The order of the low levels of He₂H₃⁵⁺ (twisted bow tie, R = 1.5 bohr)

Two electrons move in the continuum around fixed nuclei: the equilateral triangles H(1)–He(1)–He(2) and H(1)–H(2)–H(3), of side R, point in opposite directions from H(1), in perpendicular planes, where R = 1.5. In atomic units Ĥ = h₁ + h₂ + 1/r₁₂, with h = −∇²/2 − 1/r_H(1) − 2/r_He(1) − 2/r_He(2) − 1/r_H(2) − 1/r_H(3). Energies omit the nuclear repulsion, 3·1/1.5 + 2·2/1.5 + 4/1.5 + 4·2/2.806 ≈ 10.184. The point group is C2v, with H(1) at (0, 0, −0.37), He(1) at (0.75, 0, 0.93) and H(2) at (0, 0.75, −1.67) and the others placed by symmetry. Levels are numbered 1¹A₁, 2¹A₁, … in each sector. How much of their order can be proved?

Bounds are rounded outwards (lower ones down, upper ones up). Gaps come from the printed numbers.

The states of h below −1.19 are counted by the eigenvalues above 1 of its Birman–Schwinger kernel. Expanding that in 1925 Sturmians, with a bound on the rest, shows that eigenvalue number 28 is at most 0.979, so there are only 27: 12×a₁ + 6×b₁ + 6×b₂ + 3×a₂. Gaussian orbitals |i⟩ approximate those, and 3×b₁ + 2×b₂ + 5×a₁ + a₂ more allow for correlation. Bounds on their residuals prove h ≥ Σ eᵢ|i⟩⟨i| − 1.19(1 − P), where P projects on all 38. These are the main ones used below, with their radius about the centre of charge, their mean inverse distance from each kind of centre (which shows where they sit) and their e:

orbital | √⟨r²⟩ | ⟨1/r_H(1)⟩ | ⟨1/r_He(1)⟩ | ⟨1/r_H(2)⟩ | e
1a₁ | 1.21 | 0.85 | 1.32 | 0.40 | −5.160
1b₁ | 1.42 | 0.67 | 1.44 | 0.36 | −4.175
2a₁ | 1.39 | 1.24 | 0.66 | 0.77 | −3.840
1b₂ | 1.67 | 0.71 | 0.63 | 0.51 | −2.959
3a₁ | 1.9 | 0.84 | 0.56 | 0.82 | −2.860
2b₁ | 1.9 | 0.68 | 0.56 | 0.54 | −2.454
2b₂ | 2.1 | 0.58 | 0.49 | 0.75 | −2.414
4a₁ | 2.2 | 0.55 | 0.60 | 0.39 | −2.328

Without repulsion a configuration has its bare energy, the sum of its e. A state with an electron outside P is only known to lie above −5.160 − 1.19 = −6.350, a ceiling on every bound from these orbitals. Bazley's projection restores part of the repulsion: by Cauchy–Schwarz, 1/r₁₂ is at least the operator that is (Q r₁₂ Q)⁻¹ on a set Q of configurations and 0 elsewhere, so that replacement lowers every level. Here Q holds all 1444 products, and the true Ĥ in the same space gives upper bounds (42 s). Each gap is relative to the level's distance below the one-electron ion at −5.154.

level | leading configuration (uncertified) | its bare energy | lower | upper | gap
1¹A₁ | (1a₁)² 96% | −5.160 − 5.160 = −10.320 | −9.416 | −9.363 | 1.3%
1³B₁ | 1a₁ 1b₁ 99% | −5.160 − 4.175 = −9.335 | −8.694 | −8.670 | 0.68%
1³A₁ | 1a₁ 2a₁ 98% | −5.160 − 3.840 = −9.000 | −8.465 | −8.449 | 0.49%
2¹A₁ | 1a₁ 2a₁ 91% | −5.160 − 3.840 = −9.000 | −8.355 | −8.326 | 0.91%
1¹B₁ | 1a₁ 1b₁ 92% | −5.160 − 4.175 = −9.335 | −8.261 | −8.169 | 3.1%
1³B₂ | 1a₁ 1b₂ 95% | −5.160 − 2.959 = −8.119 | −7.580 | −7.556 | 1.0%
2³A₁ | 1a₁ 3a₁ 97% | −5.160 − 2.860 = −8.020 | −7.525 | −7.503 | 0.94%
1¹B₂ | 1a₁ 1b₂ 88% | −5.160 − 2.959 = −8.119 | −7.523 | −7.485 | 1.6%
3¹A₁ | (1b₁)² 46% | −4.175 − 4.175 = −8.350 | −7.511 | −7.456 | 2.4%
2³B₁ | 1b₁ 2a₁ 97% | −4.175 − 3.840 = −8.015 | −7.496 | −7.478 | 0.77%
2¹B₁ | 1b₁ 2a₁ 82% | −4.175 − 3.840 = −8.015 | −7.454 | −7.424 | 1.3%
4¹A₁ | 1a₁ 3a₁ 44% | −5.160 − 2.860 = −8.020 | −7.398 | −7.325 | 3.4%
3³B₁ | 1a₁ 2b₁ 96% | −5.160 − 2.454 = −7.614 | −7.136 | −7.120 | 0.81%
2³B₂ | 1a₁ 2b₂ 94% | −5.160 − 2.414 = −7.574 | −7.111 | −7.089 | 1.1%
3¹B₁ | 1a₁ 2b₁ 82% | −5.160 − 2.454 = −7.614 | −7.088 | −7.054 | 1.8%
2¹B₂ | 1a₁ 2b₂ 86% | −5.160 − 2.414 = −7.574 | −7.072 | −7.032 | 2.1%
3³A₁ | 1a₁ 4a₁ 93% | −5.160 − 2.328 = −7.488 | −7.008 | −6.992 | 0.87%
5¹A₁ | 1a₁ 4a₁ 60% | −5.160 − 2.328 = −7.488 | −6.974 | −6.945 | 1.6%

The same calculation puts every other level at −6.939 or above, so exactly 10·1 + 8·3 = 34 states lie lower, counting each level's spin and spatial degeneracy. The proved order is 1¹A₁ < 1³B₁ < 1³A₁ < 2¹A₁ < 1¹B₁ < 1³B₂ < {2³A₁, 1¹B₂, 3¹A₁, 2³B₁} < 2¹B₁ < 4¹A₁ < 3³B₁ < 2³B₂ < {3¹B₁, 2¹B₂} < 3³A₁ < 5¹A₁, with chains of overlapping enclosures in braces. Within braces, 2³A₁ lies below 2³B₁. Repulsion puts 2¹A₁ below 1¹B₁, although 1a₁ 2a₁ starts 0.335 above 1a₁ 1b₁.

Separate Temple–Lehmann bounds with correlated Gaussians narrow 1¹A₁ to [−9.367838, −9.367459], 1³B₁ to [−8.672097, −8.671876], 1³A₁ to [−8.451036, −8.450188] and 2¹A₁ to [−8.3319, −8.3283].

Where one configuration makes up at least half of both a triplet and a singlet of the same symmetry, the best of these enclosures test Hund's rule. The means are those of the pure configuration in each spin:

configuration | levels | ⟨r₁₂⟩ | ⟨1/r₁₂⟩ | singlet − triplet | lower level
1a₁ 1b₁ | 1³B₁, 1¹B₁ | 1.69, 1.05 | 0.666, 1.30 | [0.410876, 0.503097] | triplet
1a₁ 2a₁ | 1³A₁, 2¹A₁ | 2.02, 1.75 | 0.565, 0.763 | [0.118288, 0.122736] | triplet
1a₁ 1b₂ | 1³B₂, 1¹B₂ | 1.98, 1.79 | 0.588, 0.718 | [0.033, 0.095] | triplet
1b₁ 2a₁ | 2³B₁, 2¹B₁ | 2.08, 2.03 | 0.550, 0.641 | [0.024, 0.072] | triplet
1a₁ 2b₁ | 3³B₁, 3¹B₁ | 2.28, 2.25 | 0.512, 0.569 | [0.032, 0.082] | triplet
1a₁ 2b₂ | 2³B₂, 2¹B₂ | 2.44, 2.39 | 0.481, 0.533 | [0.017, 0.079] | triplet
1a₁ 4a₁ | 3³A₁, 5¹A₁ | 2.23, 2.18 | 0.528, 0.630 | [0.018, 0.063] | triplet